Boundary terms in a cluster bound for the t–J model on the ladder with unequal legs at n = 1/2

Spin-½ electrons move on an infinite one-dimensional lattice with sites A and B in each cell, and the operators c are projected so that no site is doubly occupied. Each cell's bonds, with the far end's cell offset in brackets, are of three types:
  α (one leg): A–A(1), with t = 1, J = 0.2
  β (the other leg): B–B(1), with t = 0.5, J = 0.05
  γ (rungs): A–B, with t = 0.5, J = 0.05
Each site has three bonds.

  H = Σ_bonds [−t T_ij + J(S_i·S_j − (1/4) n_i n_j)],

with T_ij = Σ_σ (c†_iσ c_jσ + h.c.), n_i = n_i↑ + n_i↓ and S_i the spin at i. There are n = 1/2 electrons per site, or 1 per cell, and e is the ground-state energy per site.

Take the cluster A0 A1 B1 A2 B2 A3 A4, with sites numbered 1 to 7 in that order. Sites are named by position, so B1 is site B of cell 1. Which equalities between the means of equivalent operators raise its lower bound on e most, once the weights of H's own terms are optimized?

Bounds are rounded outwards (lower ones down, upper ones up). Gaps and percentages come from the printed numbers.

Averaging a ground state over the lattice's symmetries keeps its energy and gives equivalent terms equal means. So if a cluster operator h has the same total coefficient, for each type of term, as one cell of H − μ Σ n_i, then 2e − μ = ⟨h⟩, which is at least the lowest level λ of h over all sectors of particle number and Sᶻ. Each bound has its own best μ, and a cluster's means refer to a mixture of the lowest states of h with the right density. The cluster has the bonds α 12 24 46 67, β 35, γ 23 45. Equal weights give
  h = −0.25(T_12 + T_23 + T_24 + T_45 + T_46 + T_67) − 0.5 T_35 + 0.05(S_1·S_2 + S_2·S_4 + S_3·S_5 + S_4·S_6 + S_6·S_7) − 0.0125(n_1 n_2 + n_2 n_4 + n_3 n_5 + n_4 n_6 + n_6 n_7) + 0.025(S_2·S_3 + S_4·S_5) − (1/160)(n_2 n_3 + n_4 n_5) − μ[0.2(n_1 + n_2 + n_4 + n_6 + n_7) + 0.5(n_3 + n_5)],
and e ≥ −0.6631 at μ ≈ −0.02. The largest sector has 210 states. Some of the means that should agree are (uncertified)
  T_12 0.668, T_24 0.586, T_46 0.474, T_67 0.863;
  S_1·S_2 −0.018, S_2·S_4 −0.052, S_4·S_6 −0.023, S_6·S_7 −0.010;
  n_1 n_2 0.152, n_2 n_4 0.178, n_4 n_6 0.203, n_6 n_7 0.067;
  T_23 0.454, T_45 0.479;
  S_2·S_3 −0.095, S_4·S_5 −0.121;
  n_1 0.518, n_2 0.503, n_4 0.508, n_6 0.507, n_7 0.500.
The optimized weights, at μ = 0.01, round to
  h = −0.23 T_12 − 0.37 T_24 − 0.29 T_46 − 0.11 T_67 − 0.5 T_35 − 0.23 T_23 − 0.27 T_45 + 0.1 S_1·S_2 + 0.1 S_4·S_6 + 0.05 S_3·S_5 + 0.03 S_2·S_3 + 0.02 S_4·S_5 − 0.06 n_1 n_2 + 0.09 n_2 n_4 + 0.01 n_4 n_6 − 0.09 n_6 n_7 − 0.0125 n_3 n_5 − 0.0125 n_4 n_5 + 0.03 n_1 − 0.04 n_2 − 0.08 n_4 + 0.04 n_6 + 0.04 n_7 − 0.01 n_3.
With 0, 1, 2, … electrons the lowest levels are about 0.00, −0.76, −1.20, −1.302, −1.306, −1.22, −0.89, −0.28. The proved minimum gives e ≥ [−1.3064 + 0.01]/2 = −0.6482. A separate certificate, not shown, has less rounded coefficients, and its own minimum over all particle numbers gives −0.6472.

Upper bounds come from trial states. Uncorrelated sites, filled at random, have energy −3/320. A Fermi sea with one fixed spin direction on each site (a net spin of 0.25 per site) gives e ≤ −0.5053. Matrix-product states of bond dimension 16, 40 and 100 give e ≤ −0.5408, −0.5480 and −0.5496. A gap is the distance from a lower bound to −0.5496, relative to the energy −3/320 + 0.5496 ≈ 0.5402 gained over the uncorrelated sites.

If operators F and G are equivalent in the lattice, a multiple of F − G may be added to h, and the best one forces ⟨F⟩ = ⟨G⟩. We write S_ij = ½ c†_i σ c_j + h.c. (σ being the Pauli matrices). For the five types of operator whose means disagree most, among simple ones on up to three orbitals, imposing just the most violated relation gives
  T_27 − T_16, with mean 0.229: e ≥ −0.6457;
  T_36 − T_57, with mean 0.169: e ≥ −0.6454;
  T_25 − T_56, with mean 0.164: e ≥ −0.6428;
  n_1 T_27 − n_7 T_16, with mean 0.141: e ≥ −0.6461;
  S_5·S_67 − S_3·S_46, with mean 0.1238: e ≥ −0.6411.
Each step below makes such trials and keeps the best, reoptimizing all coefficients. An arrow is a translation, and ~ another symmetry.
step | F | G | their sites | ⟨F⟩, ⟨G⟩ before | both after | lower bound | its rise as a share of the starting gap
1 | S_5·S_67 | S_3·S_46 | B2 A3 A4 → B1 A2 A3 | −0.0002, −0.124 | −0.083 | −0.6411 | 6.3%
2 | n_4 T_25 | n_2 T_13 | A2 A1 B2 → A1 A0 B1 | 0.144, 0.035 | 0.111 | −0.6382 | 3.0%
3 | T_25 | T_56 | A1 B2 ~ B2 A3 | 0.287, 0.188 | 0.247 | −0.6369 | 1.3%
4 | S_1·S_3 | S_3·S_4 | A0 B1 ~ B1 A2 | −0.060, −0.125 | −0.109 | −0.6350 | 1.9%
5 | S_5·S_46 | S_5·S_24 | B2 A2 A3 ~ B2 A1 A2 | −0.141, −0.179 | −0.164 | −0.6344 | 0.6%
6 | T_34 | T_13 | B1 A2 ~ A0 B1 | 0.292, 0.241 | 0.267 | −0.6337 | 0.7%
7 | T_27 | T_16 | A1 A4 → A0 A3 | −0.257, −0.328 | −0.283 | −0.6333 | 0.4%
8 | S_6·S_57 | S_4·S_36 | A3 B2 A4 → A2 B1 A3 | −0.061, −0.083 | −0.075 | −0.6329 | 0.4%
9 | S_7·S_15 | S_1·S_57 | A4 A0 B2 ~ A0 B2 A4 | 0.035, 0.013 | 0.020 | −0.6327 | 0.2%
10 | S_4·S_27 | S_4·S_16 | A2 A1 A4 ~ A2 A0 A3 | −0.039, −0.054 | −0.046 | −0.6323 | 0.4%
11 | S_1·S_23 | S_4·S_23 | A0 A1 B1 ~ A2 A1 B1 | −0.064, −0.078 | −0.072 | −0.6320 | 0.3%
12 | n_2 T_16 | n_4 T_27 | A1 A0 A3 → A2 A1 A4 | −0.148, −0.161 | −0.156 | −0.6319 | 0.1%

At step 4 the largest mismatch, 0.104 between T_27 and T_16, would have gained 0.0005, against 0.0019 for the one kept.

Optimizing the weights of H's terms imposes 17 relations and gives −0.6472. Whole families add to that:
family | more relations | lower bound | share of that gap closed
+ S_k·S_ij | 58 | −0.6312 | 16%
+ n_k T_ij | 58 | −0.6345 | 13%
+ n_k S_i·S_j | 58 | −0.6362 | 11%
+ S_i·S_j | 8 | −0.6374 | 10%
+ T_ij | 8 | −0.6376 | 10%
+ n_k n_i n_j | 18 | −0.6457 | 1.5%
+ n_i n_j | 8 | −0.6458 | 1.4%
+ the families on up to two orbitals together | 24 | −0.6322 | 15%
The single families' largest mismatches at the optimized weights are S_5·S_67 −0.0002 against S_3·S_46 −0.124; n_1 T_27 −0.034 against n_7 T_16 −0.175; n_4 S_1·S_3 −0.025 against n_1 S_3·S_4 −0.073; S_1·S_3 −0.052 against S_3·S_4 −0.145; T_27 −0.126 against T_16 −0.355; n_2 n_5 n_7 0.116 against n_1 n_3 n_6 0.099; n_2 n_7 0.245 against n_1 n_6 0.217.

Result: −0.6312 ≤ e ≤ −0.5496, a gap of 15%. The lower bound comes from adding the family S_k·S_ij, by a separate certificate that is not shown. The best mean-field energy found, −0.5053, is too high by 0.0443 to 0.1259.